The best shape of cluster for the spinless t–V model on the diamond lattice at n = 1/2

Spinless fermions move on an infinite three-dimensional lattice with sites A and B in each cell. Each cell's bonds, with the far end's cell offset in brackets, are A–B, B–A(1,0,0), B–A(0,1,0), B–A(0,0,1). Each site has four bonds.

  H = Σ_bonds [−t T_ij + V q_i q_j],

with T_ij = c†_i c_j + h.c. and q_i = n_i − ½. Here t = 1 and V = 2. There are n = 1/2 fermions per site, or 1 per cell, and e is the ground-state energy per site.

Which of these clusters of eight sites gives the highest lower bound on e? Sites are named by position, so B100 is site B of cell (1,0,0).
  (a) A010 B010 A011 B011 A020 B101 B110 A111
  (b) A011 B011 A012 B100 A101 B101 A110 A111
  (c) A001 B001 B010 A011 B011 B100 A110 A111
  (d) A011 B011 A012 A021 B101 B110 A111 B111
  (e) A000 B000 A001 B001 A010 B010 A011 A100
  (f) A001 B001 B010 A011 B100 A101 A110 B110
  (g) A001 B001 A010 B010 A011 B100 A101 A110
  (h) A011 B011 B100 A101 B101 A110 B110 A111
  (i) B000 A001 B001 A010 B010 B100 A101 A110

Bounds are rounded outwards (lower ones down, upper ones up), and a tiny safety margin can shift even round values. Gaps come from the printed numbers.

Averaging a ground state over the lattice's symmetries keeps its energy and gives equivalent terms equal means. All sites are equivalent. So if a cluster operator h has the same total coefficient, for each type of term, as one cell of H, then 2e = ⟨h⟩, which is at least the lowest level λ of h over all sectors of particle number. Particle–hole symmetry makes a chemical potential unnecessary. A cluster's means refer to the lowest state of h, or to a mixture if there are several. A cell has four bonds, so with the sites numbered as listed, equal weights are:
cluster | bonds | shape | weight of a bond | of a site
(a) | 12 23 25 34 48 68 78 | tree | 4/7 | 1/4
(b) | 12 23 28 45 47 56 68 | tree | 4/7 | 1/4
(c) | 12 24 34 37 45 58 67 | tree | 4/7 | 1/4
(d) | 12 23 24 27 57 67 78 | tree | 4/7 | 1/4
(e) | 12 23 25 28 34 47 56 67 | 6-ring, two dangling sites | 1/2 | 1/4
(f) | 12 24 26 34 37 56 57 78 | 6-ring, two dangling sites | 1/2 | 1/4
(g) | 12 25 27 34 45 48 67 68 | 6-ring, two dangling sites | 1/2 | 1/4
(h) | 12 28 34 36 45 58 67 78 | 6-ring, two dangling sites | 1/2 | 1/4
(i) | 12 14 23 37 45 58 67 68 | 8-ring | 1/2 | 1/4

Upper bounds come from trial states. Uncorrelated sites, filled at random, have energy 0. A Hartree–Fock state (densities that differ by up to 0.81 on equivalent sites) gives e ≤ −1.3039. Separate rods holding 19/24 of the bonds, in matrix-product states of bond dimension 50, give e ≤ −1.2266. A gap is the distance from a lower bound to −1.3039, relative to the energy 1.3039 gained over the uncorrelated sites.

N lists the particle numbers in one optimal mixture, with uncertified probabilities.
cluster | equal weights | optimized weights | gap | N | seconds
(a) | −1.6993 | −1.6311 | 25% | 2 (0.02), 4 (0.96), 6 (0.02) | 0.1
(b) | −1.7685 | −1.6426 | 26% | 3 (0.446), 4 (0.108), 5 (0.446) | 0.2
(c) | −1.9198 | −1.6293 | 25% | 3 (0.053), 4 (0.894), 5 (0.053) | 0.3
(d) | −1.5038 | −1.4352 | 10% | 4 | <0.1
(e) | −1.6379 | −1.4696 | 13% | 2 (0.01), 3 (0.49), 5 (0.49), 6 (0.01) | <0.1
(f) | −1.7435 | −1.6277 | 25% | 2 (0.02), 4 (0.96), 6 (0.02) | <0.1
(g) | −1.6567 | −1.5969 | 22% | 2 (0.02), 3 (0.48), 5 (0.48), 6 (0.02) | <0.1
(h) | −1.8300 | −1.6278 | 25% | 2 (0.012), 3 (0.013), 4 (0.949), 5 (0.013), 6 (0.013) | 0.1
(i) | −1.7371 | −1.7371 | 33% | 4 | <0.1

Cluster (d) is best either way. More bonds do not settle it: (e) has 8, against 7 in (d). Reweighting helps (c) most, by 0.2905.

The weights of (e) round to
  h = −2.05(T_12 + T_28)/2 − 1.62(T_23 + T_25)/2 − 0.33(T_34 + T_56)/2 + 2.22(q_1 q_2 + q_2 q_8)/2 + 5.93(q_2 q_3 + q_2 q_5)/2 − 0.17(q_3 q_4 + q_5 q_6)/2 + 0.02(q_4 q_7 + q_6 q_7)/2.
With 0, 1, 2, … fermions the lowest levels are about 2.00, −2.932, −2.942, −2.940, −2.931, −2.940, −2.942, −2.932, 2.00. The proved minimum gives e ≥ −2.9416/2 = −1.4708. A separate certificate, not shown, has less rounded coefficients, and its own minimum over all particle numbers gives −1.4696.

For (d), h is the sum over rows of the coefficient times the average of the operators.
operators | equal share | mean at equal shares (uncertified) | optimized coefficient, rounded
T_ij, total −4:
  T_12, T_23, T_24, T_57, T_67, T_78 | 6/7 | 0.45 | −3.42
  T_27 | 1/7 | 0.20 | −0.58
q_i q_j, total 8:
  q_1 q_2, q_2 q_3, q_2 q_4, q_5 q_7, q_6 q_7, q_7 q_8 | 6/7 | −0.18 | 3.28
  q_2 q_7 | 1/7 | −0.11 | 4.72
The levels are about 2.00, −2.02, −2.73, −2.76, −2.870, −2.76, −2.73, −2.02, 2.00. The proved minimum gives e ≥ −2.8703/2 ≥ −1.4352. Equal weights let ⟨T_12⟩ exceed ⟨T_27⟩ by 0.25, and the optimum brings both to about 0.40.

The gap 0.1313 of (d) splits among the terms of H by the difference of their uncertified means:
term | coefficient per site | mean in the bound | in the best trial state | part of the gap
T_ij | −2 | 0.3974 | 0.2810 | 0.233
q_i q_j | 4 | −0.1601 | −0.1855 | −0.102

Two shapes can share H, each adding its own λ. Pairing (d) with (a), (b), (c), (e), (f), (g), (h) or (i) gains nothing at this precision.

Result: −1.4352 ≤ e ≤ −1.3039, a gap of 10%. The lower bound comes from cluster (d), as worked above.

With V set to zero, the optimized bounds become (a) −1.1548, (b) −1.1548, (c) −1.1548, (d) −1.0001, (e) −1.0001, (f) −1.1548, (g) −1.1314, (h) −1.1548 and (i) −1.2072, so now (d) and (e) tie for best.